Effective mass along ∇x from the ground state's density, in a square lattice with plane group p4mm

In the infinite continuum, H = −∇² + (∇²√ρ)/√ρ has ground state √ρ, where

ρ = 1 − 0.25 C₁ − 0.25 C₂ + 0.25 C₃
C₁ = cos x + cos y
C₂ = cos x cos y
C₃ = cos 2x cos 2y

For small k along ∇x the lowest band is φ|k|². Bound φ = m/m*, which is also a mean-field condensate's superfluid fraction at this density.

Bounds are rounded outwards (lower ones down, upper ones up). Percentages come from the printed numbers.

For periodic u, the state √ρ exp(iκ(x + u)) has energy κ²J, where J = ⟨ρ|∇(x + u)|²⟩ is a mean over the cell. The best u is exact to order κ², so φ = min J. Subdividing the cell proves 0.37 ≤ ρ ≤ 1.51, so φ ≥ 0.37. By Cauchy–Schwarz, any conserved current also gives a lower bound. A uniform one gives φ ≥ 1/⟨1/ρ⟩ ≥ 0.86, and straight streamlines (Leggett) the mean of each line's harmonic mean, φ ≥ 0.92. At fixed x, ρ averages to 1 − 0.25 cos x, so the best u(x) gives the harmonic mean of that, φ ≤ 0.969.

Any u has a residual r = ∇·ρ∇(x + u), and correcting it would lower J by exactly ⟨r (−∇·ρ∇)⁻¹ r⟩. Replacing ρ there by its extremes puts the minimum between J − R/0.37 and J − R/1.51, where R = ⟨r (−∇²)⁻¹ r⟩. These 13 waves are needed, with −∇²f = tf:

wave | t | mean square
f₁ = sin x | 1 | 1/2
f₂ = sin x cos y | 2 | 1/4
f₃ = sin 2x cos 2y | 8 | 1/4
f₄ = sin 2x | 4 | 1/2
f₅ = sin 2x cos y | 5 | 1/4
f₆ = sin x cos 2y | 5 | 1/4
f₇ = sin 3x cos y | 10 | 1/4
f₈ = sin x cos 3y | 10 | 1/4
f₉ = sin 3x cos 2y | 13 | 1/4
f₁₀ = sin 2x cos 3y | 13 | 1/4
f₁₁ = sin 4x | 16 | 1/2
f₁₂ = sin 3x cos 3y | 18 | 1/4
f₁₃ = sin 4x cos 4y | 32 | 1/4

∇x·∇C₁ = −f₁, ∇x·∇C₂ = −f₂ and ∇x·∇C₃ = −2 f₃. So u = 0 has r = 0.25 f₁ + 0.25 f₂ − 0.5 f₃ and R = 0.25²×(1/2)/1 + 0.25²×(1/4)/2 + 0.5²×(1/4)/8 ≈ 0.04688, giving 0.873 ≤ φ ≤ 0.969, which gains nothing from below. Next vary u in f₁, f₂ and f₃.

−∇·(C₁∇f₁) = f₂ + f₄
−∇·(C₂∇f₁) = f₅
−∇·(C₃∇f₁) = (1/2) f₆ + (3/2) f₉
−∇·(C₁∇f₂) = (1/2) f₁ + (3/2) f₅ + (3/2) f₆
−∇·(C₂∇f₂) = f₃ + (1/2) f₄
−∇·(C₃∇f₂) = (1/2) f₂ + (1/2) f₇ − (1/2) f₈ + (3/2) f₁₂
−∇·(C₁∇f₃) = 3 f₅ + 3 f₆ + 5 f₉ + 5 f₁₀
−∇·(C₂∇f₃) = f₂ + 2 f₇ + 2 f₈ + 3 f₁₂
−∇·(C₃∇f₃) = 2 f₁₁ + 4 f₁₃

With coefficients c₁, c₂ and c₃, J = 1 − 0.25 c₁ − 0.125 c₂ + 0.25 c₃ + 0.5 c₁² − 0.125 c₁c₂ + 0.53125 c₂² − 0.125 c₂c₃ + 2 c₃². Near its minimum, u = 0.27 f₁ + 0.14 f₂ − 0.06 f₃ has J ≈ 0.95039 and
r = −0.0025 f₁ + 0.005 f₂ + 0.015 f₃ + 0.085 f₄ + 0.075 f₅ − 0.02625 f₆ − 0.0475 f₇ − 0.0125 f₈ − 0.17625 f₉ − 0.075 f₁₀ + 0.03 f₁₁ − 0.0975 f₁₂ + 0.06 f₁₃.
Then R ≈ 0.00219 (its largest parts being 41% from f₄, 27% from f₉ and 13% from f₅), so 0.9444 ≤ φ ≤ 0.9490. The best u has the symmetry of ∇x·∇ρ, and all such waves up to a cutoff give:

symmetrized waves in u | J ≤ | φ ≥ | φ ≤ | width/(1 − φ) | time
6 with t ≤ 8 | 0.9489 | 0.9465 | 0.9484 | 3.6% | 1 ms
14 with t ≤ 17 | 0.94813 | 0.94714 | 0.94789 | 1.4% | 1 ms
32 with t ≤ 40 | 0.947683 | 0.947663 | 0.947679 | 0.031% | 2 ms
71 with t ≤ 89 | 0.94767123 | 0.94767109 | 0.94767120 | 0.00021% | 2 ms

So 1.05521830 ≤ m*/m ≤ 1.05521844. Second order in ρ − 1 gives 1 − 0.04688, which is provably too high, by about 10% of 1 − φ.

Changing the modulation gives:

ρ | second order | certified φ
1 − 0.125 C₁ − 0.125 C₂ + 0.125 C₃ | 0.9883 | [0.9878, 0.9879]
1 + 0.125 C₁ + 0.125 C₂ − 0.125 C₃ | 0.9883 | [0.9884, 0.9885]
1 − 0.25 C₂ + 0.25 C₃ | 0.9844 | [0.9854, 0.9855]
1 − 0.25 C₁ + 0.25 C₃ | 0.9609 | [0.9587, 0.9588]
1 − 0.25 C₁ − 0.25 C₂ | 0.9609 | [0.9533, 0.9534]